Two atoms in a one-dimensional trap with a point barrier

Atoms A and B of masses 3 and 4 move on a continuous line, each in a harmonic trap with ħ = ω = 1, at whose centre sits a fixed point barrier C. Pairs repel by gδ(x − x′), with g(AB) = 0.5, g(AC) = 3 and g(BC) = 10. E is the lowest level of odd parity.

Bounds are rounded outwards (lower ones down, upper ones up). Gaps come from the printed numbers.

In mass-scaled coordinates this is a plane oscillator, where a pair of reduced mass μ makes a δ line of strength γ = g√μ: 0.5√(12/7) = 0.65465 for AB, 3√3 = 5.1962 for AC and 10√4 = 20.000 for BC. Each ordering fills a wedge of angle φ, with cos²φ = (12/7) × 3/3² = 4/7 (40.89°) for BAC, cos²φ = (12/7) × 4/4² = 3/7 (49.11°) for ABC and φ = 90° for ACB. Free levels are 2, 2, 4, 4, 4, 4, 6, 6, …, and hard cores on all three pairs give 1 + 180°/90.00° in ACB, so 2 ≤ E ≤ 3.

In the free states with (1, 0) and (0, 1) quanta along and across AB, √π V = 0.65465 × [[1, 0], [0, 0]] + 5.1962 × [[4/7, 0.4949], [0.4949, 3/7]] + 20.000 × [[3/7, −0.4949], [−0.4949, 4/7]] ≈ [[12.195, −7.326], [−7.326, 13.656]], with eigenvalues 5.563 and 20.288, so first order estimates 2 + 5.563/√π = 5.139, beyond even the hard-core value.

Weinstein weakens each line by letting it act on only n Hermite modes. With G their free resolvent, each negative eigenvalue of 1/γ + G(ε) is a level lifted above ε. Take ε = 2.86 and the mode x exp(−x²/2), which leaves 1.36 for the motion across. On one line G = Γ(−0.43)/2Γ(0.07) = −0.1319. Between lines whose directions differ by θ, √π G = Σⱼ C(2j, j) 4⁻ʲ cos²ʲ⁻¹θ (cos²θ − 2j sin²θ)/(2j + 2 − ε):
AB and AC, θ = 40.89°: √(4/7) × [−1/0.86 − (1/7)/1.14 − (12/49)/3.14 − (10/49)/5.14 − (50/343)/7.14 + …], so the whole series gives G = −0.6180
AB and BC, θ = 49.11°: √(3/7) × [−1/0.86 − (5/14)/1.14 − (117/392)/3.14 − (135/784)/5.14 − 0.0892/7.14 + …], so G = −0.6002
AC and BC, θ = 180° − 90.00°: G = 0 at a right angle.
On AB, AC and BC, 1/γ + G = [[1.5275 − 0.1319, −0.6180, −0.6002], [−0.6180, 0.1925 − 0.1319, 0], [−0.6002, 0, 0.0500 − 0.1319]], with eigenvalues −0.428, −0.0033 and 1.81. Of two free levels under 2.86, none can stay, so E ≥ 2.86. At 2.91, [[1.445, −0.594, −0.583], [−0.594, 0.110, 0], [−0.583, 0, −0.033]] lifts one of two, too few.

Rayleigh–Ritz with polynomials in each wedge's polar coordinates gives upper bounds. Gaps are relative to the shift from 2, about 0.864.
n | trial functions | lower | upper | gap | time
1 | hard cores | 2.86 | 3.00 | 16% | 0.13 s
2 | 18 | 2.8640 | 2.8723 | 0.96% | 0.14 s
4 | 60 | 2.864066 | 2.864084 | 0.0021% | 0.16 s
8 | 126 | 2.8640745 | 2.8640762 | 0.00020% | 0.25 s
16 | 270 | 2.86407584 | 2.86407613 | 3.4×10⁻⁵% | 0.50 s
So 2.86407584 ≤ E ≤ 2.86407613. Eight modes give 2.802 without AB (whose trial ⟨V⟩ is 0.009), 2.140 without AC (whose trial ⟨V⟩ is 0.112) and 2.099 without BC (whose trial ⟨V⟩ is 0.019).

The same methods enclose the other low levels of this symmetry.
level | free | bounds (lower at n = 8) | all cores hard
second | 2 | [3.331443, 3.331498] | 1 + 180°/49.11° ≈ 4.665 in ABC
third | 4 | [4.734383, 4.734388] | 3 + 180°/90.00° ≈ 5.000 in ACB
fourth | 4 | [4.845588, 4.845594] | 1 + 360°/90.00° ≈ 5.000 in ACB
fifth | 4 | [4.953033, 4.953034] | 1 + 180°/40.89° ≈ 5.402 in BAC
sixth | 4 | [5.27383, 5.27405] | 3 + 180°/49.11° ≈ 6.665 in ABC

Scaling all couplings:
g(AB), g(AC), g(BC) | lower at n = 16 | upper
0.05, 0.3, 1 | 2.2622883 | 2.2622884
0.25, 1.5, 5 | 2.7245167 | 2.7245173
1, 6, 20 | 2.9326511 | 2.9326514
5, 30, 100 | 2.9864071 | 2.9864073